Quantum energy of a crystal with the three-sublattice triangular structure at T = 1/4

An infinite planar crystal has lattice vectors (1, 1) and (−1, 2) along two unit axes at 60°, with A of mass 1 at (0, 0), B of mass 3 at (1, 0) and C of mass 6 at (2, 0). Each pair along a unit vector n has energy ½κ(n·(u − u′))² in its in-plane displacements, with κ = 3 at distance 1 and κ = 1 at distance √3. With ħ and Boltzmann's constant 1, bound W, the excess of the quantum over the classical mean energy per mode.

Bounds are rounded outwards (lower ones down, upper ones up), and the gaps between them come from the printed numbers.

W is the mean of g = T(y coth y − 1), y = 2√x, over the eigenvalues x = ω² of D, the matrix of force constants with each row divided by the mass of its site. As a sum of 2Tx/(x + ν²) over Matsubara frequencies ν, g(x) has derivatives of alternating sign. Since (a − b)² ≤ 2a² + 2b² for each spring, x is at most twice the highest ω² of one atom with the rest clamped, so x ≤ 24.

Site A has three springs of 3 to mass 6, three springs of 3 to mass 3 and six springs of 1 to mass 1, so its own block of D has eigenvalues 12, 12 and it adds to tr D² 2×12² + 3×3/2 + 3×3 + 6×1 = 615/2.
Site B has three springs of 3 to mass 6, three springs of 3 to mass 1 and six springs of 1 to mass 3, so its own block of D has eigenvalues 4, 4 and it adds to tr D² 2×4² + 3×1/2 + 3×3 + 6×1/9 = 259/6.
Site C has three springs of 3 to mass 3, three springs of 3 to mass 1 and six springs of 1 to mass 6, so its own block of D has eigenvalues 2, 2 and it adds to tr D² 2×2² + 3×1/2 + 3×3/2 + 6×1/36 = 85/6.

For k = 0, 1, …, the moments mₖ = ⟨xᵏ⟩ begin 1, 6, 2189/36, 71053/96, 16537819/1728, 876543607/6912. The means of (24 − x)xᵏ begin 18, 2995/36, 69043/96, 14157077/1728, 711087017/6912.

A Gauss, Radau or Lobatto rule replaces the spectrum by a few weighted nodes with the same moments up to order K, fixing none, one or both ends of x's range as nodes. The others are the roots of a polynomial that is orthogonal under the weight which vanishes at those ends. The rule integrates a Hermite interpolant of g, whose remainder has one sign, so rules with a node at 0 give lower bounds and the others upper bounds.
K = 1: Lobatto gives (3/4) g(0) + (1/4) g(24), so W ≥ 0.549.
   Gauss gives g(6), so W ≤ 0.975.
K = 2: Radau gives (893/2189) g(0) + 0.5921 g(2189/216), so W ≥ 0.794.
   Radau gives 0.92888 g(2995/648) + 0.071116 g(24) ≈ 0.76663 + 0.15642, so W ≤ 0.924.
K = 3: Lobatto gives 0.3490 g(0) + 0.6267 g(8.645) + 0.02425 g(24) ≈ 0 + 0.765 + 0.053, so W ≥ 0.818.
   Gauss, from the roots of 64296x² − 972783x + 1927144, gives 0.6499 g(2.344) + 0.35012 g(12.785) ≈ 0.3372 + 0.5384, so W ≤ 0.876.
K = 4: Radau, from the roots of x² − 16.703x + 45.917, gives 0.1417 g(0) + 0.54885 g(3.470) + 0.309493 g(13.2332) ≈ 0 + 0.3746 + 0.4856, so W ≥ 0.860.
   Radau, from the roots of x² − 14.5473x + 27.2807, gives 0.6294 g(2.212) + 0.36740 g(12.336) + 0.003159 g(24) ≈ 0.3131 + 0.5534 + 0.0069, so W ≤ 0.874.

Gaps are relative to the last row's midpoint, W ≈ 0.867, and some odd K are skipped.
K | W ≥ | W ≤ | gap/W
5 | 0.8624 | 0.8692 | 0.78%
6 | 0.8653 | 0.8684 | 0.36%
7 | 0.8656 | 0.8672 | 0.18%
8 | 0.86667 | 0.86710 | 0.050%
10 | 0.866813 | 0.866914 | 0.012%
12 | 0.866851 | 0.866868 | 0.0020%
14 | 0.8668556 | 0.8668596 | 0.00046%
16 | 0.86685718 | 0.86685776 | 6.7×10⁻⁵%
These rules and 18 exact moments took 0.5 s. The Wigner–Kirkwood series begins with about 2.0000 − 5.4049 + 25.063 − 129.63 ≈ −108.0, with growing terms. At K = 8, knowing only x ≤ 48 gives W ≤ 0.86713, and having no ceiling W ≤ 0.86716, which multiply the gap by 1.1 and 1.1.

The derivatives of √x alternate too, so the K = 16 rules put the zero-point energy per mode at 1.1086 ≤ ⟨ω⟩/2 ≤ 1.1101.